Building Bazley's bound for ¹A′, ³A′ and ³A″ in LiHe₂⁵⁺ (isosceles triangle with apex angle 120°, R = 2 bohr)

Two electrons move in the continuum around fixed nuclei: Li and He(2) are each a distance R from He(1), at an angle of 120°, where R = 2. In atomic units Ĥ = h₁ + h₂ + 1/r₁₂, with h = −∇²/2 − 3/r_Li − 2/r_He(1) − 2/r_He(2). Energies omit the nuclear repulsion, 4/2 + 6/2 + 6/3.464 ≈ 6.732. The point group is Cs, with Li at (1.51, 0, 0), He(1) at (−0.38, −0.65, 0) and He(2) at (−1.89, 0.65, 0). In each of the sectors ¹A′ (totally symmetric), ³A′ and ³A″ (transforming like z), the levels are E₀ ≤ E₁ ≤ …, with each multiplet counted once. Which configurations carry the lower bound on E₀?

Bounds are rounded outwards (lower ones down, upper ones up). Gaps and percentages come from the printed numbers.

The states of h below −1.49 are counted by the eigenvalues above 1 of its Birman–Schwinger kernel. Expanding that in 1518 Sturmians, with a bound on the rest, shows that eigenvalue number 18 is at most 0.979, so there are only 17: 12×a′ + 5×a″. Gaussian orbitals |i⟩ approximate those, and 7×a′ + 3×a″ more, marked °, allow for correlation. Bounds on their residuals prove h ≥ Σ eᵢ|i⟩⟨i| − 1.49(1 − P), where P projects on all 27. These are the main ones used below, with their radius about the centre of charge, their mean inverse distance from each kind of centre (which shows where they sit) and their e:

orbital | √⟨r²⟩ | ⟨1/r_Li⟩ | ⟨1/r_He(1)⟩ | ⟨1/r_He(2)⟩ | e
1a′ | 1.58 | 2.97 | 0.52 | 0.29 | −6.100
2a′ | 1.14 | 0.55 | 1.90 | 0.60 | −4.533
3a′ | 2.00 | 0.33 | 0.68 | 1.90 | −3.837
4a′ | 1.60 | 0.72 | 0.70 | 0.45 | −2.802
1a″ | 1.8 | 0.67 | 0.62 | 0.38 | −2.746
5a′ | 1.8 | 0.80 | 0.75 | 0.43 | −2.623
6a′ | 2.6 | 0.74 | 0.43 | 0.29 | −2.311
2a″ | 2.2 | 0.56 | 0.54 | 0.49 | −2.251
9a′ | 2.5 | 0.45 | 0.48 | 0.53 | −1.927
3a″ | 2.4 | 0.41 | 0.51 | 0.43 | −1.875
4a″ | 2.9 | 0.42 | 0.43 | 0.42 | −1.643
5a″ | 3.2 | 0.40 | 0.36 | 0.32 | −1.534
14a′° | 2.3 | 1.01 | 0.70 | 0.43 | −1.143
6a″° | 2.4 | 0.61 | 0.55 | 0.63 | −1.140
15a′° | 1.9 | 0.93 | 1.14 | 0.61 | −1.094
18a′° | 2.4 | 1.76 | 0.57 | 0.48 | −0.782
8a″° | 2.5 | 1.00 | 0.55 | 0.39 | −0.551

Without repulsion a configuration has its bare energy, the sum of its e. A state with an electron outside P is only known to lie above −6.100 − 1.49 = −7.590, a ceiling on every bound from these orbitals. Bazley's projection restores part of the repulsion: by Cauchy–Schwarz, 1/r₁₂ is at least the operator that is (Q r₁₂ Q)⁻¹ on a set Q of configurations and 0 elsewhere, so that replacement lowers every level. A bound is set either by an eigenvalue of the matrix inside Q or by something left outside. Q starts from the lowest configuration. Each later step adds the lowest one outside if that holds the bound down, and otherwise the one that gains most at that step. The first few give a certificate: with their bare energies D on a diagonal and a rounded matrix M ≥ Q r₁₂ Q, completing squares in D + M⁻¹ − x leaves as many negative ones as there are eigenvalues below x. That is done with the exact M⁻¹ and shown rounded, without terms under 0.0005, and rounding M and x can leave it a little below the table's row for the same configurations. The conclusions use each table's last row, and not these short certificates.

¹A′ has 19·20/2 (a′⊗a′) + 8·9/2 (a″⊗a″) = 226 configurations. From above, 256 correlated Gaussians give −10.5394, which leaves 1.6606 to recover from bare (1a′)².

added to Q | its bare energy | bound set by | E₀ ≥ | recovered
(1a′)² | −6.100 − 6.100 = −12.200 | Q's matrix | −10.855 | 81.0%
1a′ 6a′ | −6.100 − 2.311 = −8.411 | Q's matrix | −10.835 | 82.2%
1a′ 18a′° | −6.100 − 0.782 = −6.882 | Q's matrix | −10.819 | 83.2%
1a′ 14a′° | −6.100 − 1.143 = −7.243 | Q's matrix | −10.805 | 84.0%
1a′ 15a′° | −6.100 − 1.094 = −7.194 | Q's matrix | −10.796 | 84.5%
1a′ 9a′ | −6.100 − 1.927 = −8.027 | Q's matrix | −10.787 | 85.1%
1a′ 5a′ | −6.100 − 2.623 = −8.723 | Q's matrix | −10.779 | 85.6%
all 226 |  | Q's matrix | −10.679 | 91.6%

For the first three, with x = −10.823:

rows of M | rows of M⁻¹, to four decimals | diagonal of D + M⁻¹ − x
0.745  −0.158  −0.127 | 1.3850  0.1232  0.0976 | 0.0080
−0.158  1.948  −0.216 | 0.1232  0.5303  0.0628 | 2.9423
−0.127  −0.216  2.074 | 0.0976  0.0628  0.4947 | 4.4357

The quadratic form is about 4.436(v₃ + 0.022v₁ + 0.014v₂)² + 2.941(v₂ + 0.041v₁)² + 0.0009v₁². Outside Q nothing is below 1a′ 2a′ at −10.633, so E₀ ≥ −10.823, against the table's −10.819.

³A′ has 19·18/2 (a′⊗a′) + 8·7/2 (a″⊗a″) = 199 configurations. From above, 256 correlated Gaussians give −10.1290, which leaves 0.5040 to recover from bare 1a′ 2a′.

added to Q | its bare energy | bound set by | E₀ ≥ | recovered
1a′ 2a′ | −6.100 − 4.533 = −10.633 | Q's matrix | −10.170 | 91.9%
1a′ 3a′ | −6.100 − 3.837 = −9.937 | Q's matrix | −10.166 | 92.7%
1a′ 5a′ | −6.100 − 2.623 = −8.723 | Q's matrix | −10.163 | 93.3%
1a′ 4a′ | −6.100 − 2.802 = −8.902 | Q's matrix | −10.160 | 93.8%
2a′ 6a′ | −4.533 − 2.311 = −6.844 | Q's matrix | −10.158 | 94.2%
2a′ 14a′° | −4.533 − 1.143 = −5.676 | Q's matrix | −10.156 | 94.6%
2a′ 5a′ | −4.533 − 2.623 = −7.156 | Q's matrix | −10.154 | 95.0%
all 199 |  | Q's matrix | −10.143 | 97.2%

For the first three, with x = −10.164:

rows of M | rows of M⁻¹, to four decimals | diagonal of D + M⁻¹ − x
2.159  −0.378  −0.181 | 0.4784  0.0600  0.0560 | 0.0094
−0.378  3.275  −0.282 | 0.0600  0.3169  0.0542 | 0.5439
−0.181  −0.282  1.848 | 0.0560  0.0542  0.5549 | 1.9959

The quadratic form is about 1.996(v₃ + 0.028v₁ + 0.027v₂)² + 0.542(v₂ + 0.108v₁)² + 0.0015v₁². Outside Q nothing is below 1a′ 4a′ at −8.902, so E₀ ≥ −10.164, against the table's −10.163.

³A″ has 19·8 (a′⊗a″) = 152 configurations. From above, 256 correlated Gaussians give −8.2919, which leaves 0.5541 to recover from bare 1a′ 1a″.

added to Q | its bare energy | bound set by | E₀ ≥ | recovered
1a′ 1a″ | −6.100 − 2.746 = −8.846 | 1a′ 2a″ | −8.351 | 89.3%
1a′ 2a″ | −6.100 − 2.251 = −8.351 | Q's matrix | −8.331 | 92.9%
1a′ 5a″ | −6.100 − 1.534 = −7.634 | Q's matrix | −8.326 | 93.8%
1a′ 8a″° | −6.100 − 0.551 = −6.651 | Q's matrix | −8.323 | 94.4%
1a″ 6a′ | −2.746 − 2.311 = −5.057 | Q's matrix | −8.320 | 94.9%
1a′ 4a″ | −6.100 − 1.643 = −7.743 | Q's matrix | −8.319 | 95.1%
1a′ 6a″° | −6.100 − 1.140 = −7.240 | Q's matrix | −8.317 | 95.5%
all 152 |  | Q's matrix | −8.307 | 97.3%

For the first three, with x = −8.327:

rows of M | rows of M⁻¹, to four decimals | diagonal of D + M⁻¹ − x
1.934  −0.547  −0.309 | 0.5625  0.1262  0.0610 | 0.0435
−0.547  2.528  −0.188 | 0.1262  0.4256  0.0367 | 0.4016
−0.309  −0.188  3.240 | 0.0610  0.0367  0.3166 | 1.0096

The quadratic form is about 1.010(v₃ + 0.060v₁ + 0.036v₂)² + 0.400(v₂ + 0.310v₁)² + 0.0014v₁². Outside Q nothing is below 1a′ 3a″ at −7.975, so E₀ ≥ −8.327, against the table's −8.326.

Taking out of the full Q every configuration with an orbital of one symmetry lowers the bounds by:

orbitals | ¹A′ | ³A′ | ³A″
a′ | 1.521 (to bare (1a′)²) | 0.490 (to bare 1a′ 2a′) | 0.539 (to bare 1a′ 1a″)
a″ | 0.015 | 0.001 | 0.539 (to bare 1a′ 1a″)

The full bounds took 11 s. In the vector that attains each (uncertified), the slack comes from the projected repulsion and from replacing h by e. Those two parts reach from the unrounded bound up to that vector's own true energy, and so need not add up to the gap to the Gaussians' upper bound. That gap is also given relative to the ionization energy (the ion's ground energy, from a separate trial function, less this level's upper bound: −6.093 + 10.539 = 4.446 for ¹A′, −6.093 + 10.129 = 4.036 for ³A′, −6.093 + 8.291 = 2.198 for ³A″).

sector | leading weights | true − projected repulsion | ⟨h₁ + h₂⟩ − bare | gap
¹A′ | (1a′)² 0.932, 1a′ 2a′ 0.054, 1a′ 6a′ 0.0040 | 1.5216 − 1.3776 = 0.1440 | 0.0209 | 0.1396 (3.1%)
³A′ | 1a′ 2a′ 0.982, 1a′ 3a′ 0.014, 1a′ 4a′ 0.00088 | 0.4774 − 0.4742 = 0.0032 | 0.0113 | 0.0140 (0.35%)
³A″ | 1a′ 1a″ 0.890, 1a′ 2a″ 0.102, 1a′ 5a″ 0.0035 | 0.4863 − 0.4786 = 0.0077 | 0.0092 | 0.0151 (0.69%)